Lower bounds from smaller clusters, for charges (−1, −1, −2, +2, +2) of masses (3, 3, 2, 1, 1)

Five point charges move in continuous three-dimensional space, with H = Σ pᵢ²/2mᵢ + Σᵢ<ⱼ qᵢqⱼ/rᵢⱼ and ħ = 1. Particles 1 to 5 have charges −1, −1, −2, +2, +2 and masses 3, 3, 2, 1, 1. E is the bottom of the spectrum, at zero total momentum, with identical particles symmetric in space. Labels such as 14 name groups of particles. Bound E by splitting H.

Bounds are rounded outwards (lower ones down, upper ones up), with each ν in the sums over pairs rounded down. Gaps, and percentages of them, come from the printed numbers.

If H is split into pieces, E is at least the sum of their ground energies. An attraction −g/r with kinetic energy νk²/2, where the momentum k is conjugate to the separation, has the ground energy −g²/(2ν). An isolated pair has ν = 1/mᵢ + 1/mⱼ:
attracting pairs | g | ν | energy alone
14, 15, 24, 25 | 2 | 4/3 | −1.5
34, 35 | 4 | 1.5 | −16/3

Drop the repulsions (12, 13, 23, 45) and divide each particle's kinetic energy equally among its attractions. Rounded down, the pairs get ν₁₄ = ν₁₅ = ν₂₄ = ν₂₅ = 0.5; ν₃₄ = ν₃₅ = 7/12, so E ≥ −½[4 × 4/0.5 + 2 × 16/(7/12)] ≥ −43.429. Better, particle 1 gives 0.5 to 14 and 0.5 to 15; 2 gives 0.5 to 24 and 0.5 to 25; 3 gives 0.5 to 34 and 0.5 to 35; 4 gives 0.23 to 14, 0.23 to 24 and 0.54 to 34; 5 gives 0.23 to 15, 0.23 to 25 and 0.54 to 35. Then ν₁₄ = ν₁₅ = ν₂₄ = ν₂₅ = 0.3966; ν₃₄ = ν₃₅ = 0.79, and E ≥ −½[4 × 4/0.3966 + 2 × 16/0.79] ≥ −40.425.

At zero total momentum p₁ can be eliminated, and any combination Σcₙpₙ with cⱼ − cᵢ = 1 (and c₁ = 0) is conjugate to the separation of i and j. A semidefinite program picks
k₁₄ = 0.507p₂ + 0.56p₃ + p₄ + 0.442p₅, ν₁₄ = 0.647
k₁₅ = 0.507p₂ + 0.56p₃ + 0.442p₄ + p₅, ν₁₅ = 0.647
k₂₄ = −0.507p₂ + 0.053p₃ + 0.493p₄ − 0.065p₅, ν₂₄ = 0.647
k₂₅ = −0.507p₂ + 0.053p₃ − 0.065p₄ + 0.493p₅, ν₂₅ = 0.647
k₃₄ = −0.431p₃ + 0.569p₄ − 0.152p₅, ν₃₄ = 1.139
k₃₅ = −0.431p₃ − 0.152p₄ + 0.569p₅, ν₃₅ = 1.139
To three decimals, Σνk² is 0.665p₂² + 0.833p₃² + 1.328p₄² + 1.328p₅² + 0.665p₂·p₃ + 0.665p₂·p₄ + 0.665p₂·p₅ + 0.665p₃·p₄ + 0.665p₃·p₅ + 0.667p₄·p₅, and twice the kinetic energy is 0.667p₂² + 0.833p₃² + 1.333p₄² + 1.333p₅² + 0.667p₂·p₃ + 0.667p₂·p₄ + 0.667p₂·p₅ + 0.667p₃·p₄ + 0.667p₃·p₅ + 0.667p₄·p₅. Unrounded, the latter minus the former is positive semidefinite. So E ≥ −½[4 × 4/0.647 + 2 × 16/1.139] ≥ −26.413.

A triple can also keep part of a repulsion. Each takes a positive part of the kinetic form, which fixes its three ν (rounded here, with their shares of the isolated values; the rest of each is spent in triples that lack that pair). Its energy is at least inf (hφ)/φ for its Hamiltonian h and any φ > 0 (Barta). Here log φ is a polynomial of 255 terms in compactified distances, and Bernstein expansions verify the infimum. With optimized shares:
145 (and likewise 245): potential −0.56/r₁₄ − 0.56/r₁₅ + 0.64/r₄₅, with ν₁₄ = 0.2745 (21%), ν₁₅ = 0.2745 (21%), ν₄₅ = 0.0105 (0.53%). Its pair 14 alone would have −0.5712, and the triple is above −0.5934.
345: potential −2.44/r₃₄ − 2.44/r₃₅ + 2.72/r₄₅, with ν₃₄ = 0.7931 (53%), ν₃₅ = 0.7931 (53%), ν₄₅ = 0.3031 (15%). Its pair 34 alone would have −3.753, and the triple is above −3.7973.
124 (and likewise 125): potential −0.42/r₁₄ − 0.42/r₂₄ + 0.5/r₁₂, with ν₁₄ = 0.2002 (15%), ν₂₄ = 0.2002 (15%), ν₁₂ = 0.0072 (1.1%). Its pair 14 alone would have −0.4406, and the triple is above −0.4437.
134 (and likewise 135, 234, 235): potential −1.02/r₁₄ − 0.78/r₃₄ + 1/r₁₃, with ν₁₄ = 0.4818 (36%), ν₃₄ = 0.3124 (21%), ν₁₃ = 0.0359 (4.3%). Its pair 14 alone would have −1.080, and the triple is above −1.0860.
So E ≥ −2 × 0.5934 − 3.7973 − 2 × 0.4437 − 4 × 1.0860 ≥ −10.216.

From above, 300 correlated Gaussians give E ≤ −8.119, in ball arithmetic. Relative to that energy:
pieces | E ≥ | gap | seconds
pairs, equal shares | −43.429 | 435% | –
pairs, tuned shares | −40.425 | 398% | –
pairs, mixed momenta | −26.413 | 225% | 0.02
triples | −10.216 | 26% | 75
Thus −10.216 ≤ E ≤ −8.119, from the row for triples. Triples close 89% of the gap that pairs leave.

The rest is uncertified. The triples' own trial energies add up to −10.137, so up to about 3.8% of their gap comes from bounding them, and the rest from the splitting. With the repulsions dropped, the best triples would give about −25.5. In the Gaussian state the repulsion is 0.920 (12), 4.12 (13, 23) and 4.24 (45), or 51% of the pairs' gap of 18.294. Each triple's mean in that state exceeds its bound. The last column is the loss, relative to |E|, of the best splitting without that triple and its copies.
triple | mean | excess, over all copies | loss without it
145 (×2) | −0.3540 | 0.4788 | 12%
345 | −3.4638 | 0.3335 | 37%
124 (×2) | −0.2533 | 0.3808 | 10%
134 (×4) | −0.8603 | 0.9028 | 67%

The relaxations' optimal ⟨1/r⟩, beside the Gaussian state's:
pairs | coupling | pairs' optimum | triples' optimum | Gaussians
12 | +1 | dropped | 0.70 | 0.920
13, 23 | +2 | dropped | 0.85 | 1.03
14, 15, 24, 25 | −2 | 3.09 | 1.5 | 1.22
34, 35 | −4 | 3.51 | 2.0 | 1.96
45 | +4 | dropped | 0.73 | 1.06